Bose–Bose mixture on the triangular lattice at filling 1 + 1

Each site of the infinite triangular lattice holds any number of bosons a and b, with n = n_a + n_b. A site has 6 neighbours.
H = −Σ_⟨ij⟩ K_ij + Σ u_i, with K_ij = a_i†a_j + b_i†b_j + h.c. and u = 4n_a(n_a − 1) + 8n_b(n_b − 1) − 2n_a n_b.
Bound e, the lowest energy per site at mean density ⟨n_a⟩ = 1 and ⟨n_b⟩ = 1.

Bounds and percentage ranges are rounded outwards (lower ends down, upper ends up). Gaps and other percentages come from the printed numbers.

Anderson's bound writes H as a sum of overlapping cluster Hamiltonians h, each at least its lowest level. A chemical potential handles the density: replacing u by v = u + n_a shifts e by 1. Each h conserves N = Σ n, so small N can be diagonalized (levels at or near the minimum are rounded down, to certified floors). For the tail of large N, h is bounded by a sum of one-site floors, since ±K_ij ≤ n_i + n_j, and minimizing over the composition gives u ≥ (31/14)n² − 4n_a − 8n_b. Of the coefficients of n_a and n_b, the lower is used for n.
A bond has h = −K₁₂ + (1/6)(v₁ + v₂). On |ab, ab⟩, |a², b²⟩, |ab², a⟩, |a²b, b⟩, |a²b², 0⟩ (symmetrized) it is [−1/3, 0, −2, −2, 0; 0, 13/3, −√2, −√2, 0; −2, −√2, 7/3, 0, −√2; −2, −√2, 0, 1, −√2; 0, 0, −√2, −√2, 3]. For N = 0…7 the lowest levels, with their (N_a, N_b), are 0, −1 (0, 1), −2.007 (1, 1), −2.449 (2, 1), −2.8505 (2, 2), −2.816 (3, 2), −2.14 (4, 2), −1.462 (4, 3), and none is below −0.300 from there to N = 11. For whole n the floor is (31/84)n² − (7/3)n ≥ 2n − 89/7 on each end, so h ≥ 2N − 178/7, which is at least −1.4286 from N = 12 on. So e ≥ −1 + 3 × (−2.8505) ≥ −9.552.

Trial states bound e from above. The best Gutzwiller product of one-site states that was found has probabilities P(0), P(1), … ≈ 0.047, 0.249, 0.427, 0.218, 0.052, 0.006, 0.001, <0.001, … with |⟨a⟩| = 0.94 and |⟨b⟩| = 0.84. From its unrounded amplitudes, on-site energy 2.741 and hopping −9.497 give e ≤ −6.756. Products of clusters of 2 sites, holding 1/6 of the bonds, give −6.785.

In the table, a cluster's bonds first have equal weights within a class, each with its share of its ends. Then each u, n_a, n_b and bond gets its own weight. The chemical potential is optimized for every entry. Sectors up to the listed N are certified one by one, on symmetric states, which hold the lowest level by Perron–Frobenius. Gaps from the reweighted bounds to −6.785 are relative to T = 9.50, the size of the hopping energy in the cluster product.
clusters | sites | N ≤ | states in the largest sector | e ≥ (equal) | e ≥ (reweighted) | gap | seconds
bonds | 2 | 18 | 50 | −9.552 | −9.552 | 29% | 0.6
pairs of adjacent bonds | 3 | 23 | 3570 | −8.611 | −8.531 | 18% | 18
triangles | 3 | 19 | 620 | −8.530 | −8.530 | 18% | 2

At the optimum the 3-site cluster has N = 6, and P(n) ≈ 0.030, 0.224, 0.498, 0.212, 0.034, 0.002, <0.001, …, against 0.047, 0.248, 0.428, 0.218, 0.052, 0.006, 0.001, <0.001, … in the cluster product. Thus −8.530 ≤ e ≤ −6.785, and the Gutzwiller bound is too high by 0.30% to 19% of T.

With the hopping scaled by s, using reweighted bonds:
s | e ≥ | Gutzwiller e ≤
1/4 | −2.774 | −2.008
1/2 | −4.612 | −2.782
3/4 | −6.958 | −4.520
5/4 | −12.280 | −9.221
3/2 | −15.088 | −11.816
2 | −20.834 | −17.231
As e is concave in s, the true hopping energy at s = 1 is at least (−20.834 + 6.785)/1 = −14.049 and at most (−6.785 + 2.774)/0.75 = −5.348.